The best order of 7 unequal ions in a linear harmonic trap

7 classical particles move on the x axis: 3 of kind A (charge q = 2, trap energy 0.5x²), 3 of kind B (charge q = 3, trap energy 0.5x²) and 1 of kind C (charge q = 4, trap energy 0.5x²). A pair at distance r adds qq′/r. Find the order in the ground state, and enclose its energy E₀.

Bounds, including the cost of other orders, are rounded outwards (lower ones down, upper ones up), and the closest rival's energy down and its slack up. Percentages come from the printed bounds.

Clusters first. Write each trap energy as kx²/2. The k total 7, so Lagrange's identity bounds the trap energy below by Σ_pairs kk′r²/14, and each pair can be minimized alone.
pair | number | energy | best r | minimum
AA | 3 | (1/14)r² + 4/r | 3.037 | 1.9759
AB | 9 | (1/14)r² + 6/r | 3.476 | 2.5892
AC | 3 | (1/14)r² + 8/r | 3.826 | 3.1365
BB | 3 | (1/14)r² + 9/r | 3.979 | 3.3928
BC | 3 | (1/14)r² + 12/r | 4.38 | 4.1100
So E₀ ≥ 61.14. The sum of a triple's three such pair energies has the minimum (certified as below) AAA 6.614 (×1), AAB 7.844 (×9), AAC 8.941 (×3), BAB 9.235 (×9), BAC 10.478 (×9), BBB 11.356 (×1), BBC 12.796 (×3). Each pair lies in 5 triples, and dividing the total by 5 gives E₀ ≥ 66.23. The 35 clusters of 4, divided by 10, give 70.51. The 21 clusters of 5, divided by 10, give 74.17.

In a fixed order each pair energy is convex in x′ − x, so it lies above its tangent at trial positions, a constant force qq′/r². The particles then decouple. With G the net force on one from the others, minimizing kx²/2 − Gx gives E ≥ E_trial − Σ (kx − G)²/(2k) for that whole order. Take BBAAABC at −4.29, −2.5, −1.13, −0.04, 1.05, 2.42, 4.5. For each later particle, a row gives the distance, the pair energy and the force on that particle.
B₁ | 1.79, 5.0279, 2.809 | 3.16, 1.8987, 0.601 | 4.25, 1.4118, 0.332 | 5.34, 1.1236, 0.21 | 6.71, 1.3413, 0.2 | 8.79, 1.3652, 0.155
B₂ | 1.37, 4.3796, 3.197 | 2.46, 2.439, 0.991 | 3.55, 1.6901, 0.476 | 4.92, 1.8293, 0.372 | 7, 1.7143, 0.245
A₃ | 1.09, 3.6697, 3.367 | 2.18, 1.8349, 0.842 | 3.55, 1.6901, 0.476 | 5.63, 1.421, 0.252
A₄ | 1.09, 3.6697, 3.367 | 2.46, 2.439, 0.991 | 4.54, 1.7621, 0.388
A₅ | 1.37, 4.3796, 3.197 | 3.45, 2.3188, 0.672
B₆ | 2.08, 5.7692, 2.774
particle | G | kx | slack
B₁ | −4.307 | −4.29 | 0.00014
B₂ | −2.472 | −2.5 | 0.00039
A₃ | −1.139 | −1.13 | 4.1×10⁻⁵
A₄ | −0.056 | −0.04 | 0.00013
A₅ | 1.026 | 1.05 | 0.00029
B₆ | 2.462 | 2.42 | 0.00088
C₇ | 4.486 | 4.5 | 9.8×10⁻⁵
The rows' pair energies sum to 12.1685 + 12.0523 + 8.6157 + 7.8708 + 6.6984 + 5.7692, and the trap adds 26.5708. The minimum for BBAAABC is therefore in [79.7437, 79.7458].

trial for BBAAABC | lower | upper | gap/E₀
equal spacing 1.5 from −4.5, matched to the equilibrium | 60 | 83 | 29%
equilibrium rounded to 0.1 | 78.99 | 79.79 | 1.0%
equilibrium rounded to 0.01 | 79.7437 | 79.7458 | 0.0026%
equilibrium rounded to 0.001 | 79.745468 | 79.745555 | 0.00011%
Measured from the final upper bound, the cluster bounds leave 23%, 17%, 12% and 7.0%.

The closest rival, BBAABAC, taken at −4.33, −2.53, −1.17, −0.08, 1.19, 2.51, 4.41, has the unbalanced forces 0.038, −0.071, 0.019, 0.065, −0.048, −0.026, 0.023, so it can't go below its energy less its slack, 80.501 − 0.008 = 80.493. Certifying all 70 orders (up to reflection) at their equilibria, in interval arithmetic, took 0.1 s. The table has the lowest 14 and the highest two.
rank | order | spacings | E, at least
1 | BBAAABC | 1.79, 1.37, 1.09, 1.09, 1.37, 2.08 | 79.745550
2 | BBAABAC | 1.79, 1.37, 1.09, 1.26, 1.32, 1.91 | 80.500
3 | BABAABC | 1.63, 1.30, 1.26, 1.09, 1.37, 2.07 | 80.559
4 | BBBAAAC | 1.78, 1.53, 1.26, 1.09, 1.16, 1.91 | 80.567
5 | BAAABBC | 1.64, 1.15, 1.08, 1.26, 1.54, 2.06 | 80.729
6 | BBABAAC | 1.79, 1.37, 1.25, 1.25, 1.16, 1.91 | 80.75
7 | BAABABC | 1.63, 1.15, 1.24, 1.26, 1.38, 2.07 | 80.86
8 | BABABAC | 1.63, 1.30, 1.27, 1.27, 1.32, 1.90 | 81.33
9 | BBAAACB | 1.79, 1.37, 1.09, 1.09, 1.55, 1.93 | 81.34
10 | BABBAAC | 1.63, 1.30, 1.44, 1.24, 1.16, 1.90 | 81.62
11 | BAABBAC | 1.63, 1.15, 1.24, 1.44, 1.31, 1.90 | 81.67
12 | BABAACB | 1.63, 1.30, 1.26, 1.10, 1.54, 1.92 | 82.17
13 | ABBAABC | 1.44, 1.51, 1.26, 1.09, 1.37, 2.07 | 82.32
14 | BAAABCB | 1.63, 1.15, 1.08, 1.26, 1.72, 1.91 | 82.39
69 | AABBCBA | 1.28, 1.26, 1.42, 1.59, 1.64, 1.41 | 88.79
70 | AABCBBA | 1.28, 1.26, 1.57, 1.58, 1.50, 1.41 | 89.03
The first equilibrium's energy is at most 79.745551. So 79.745550 ≤ E₀ ≤ 79.745551, and the ground state is BBAAABC. Any inequivalent order costs at least 0.75 more, about 0.94% of E₀.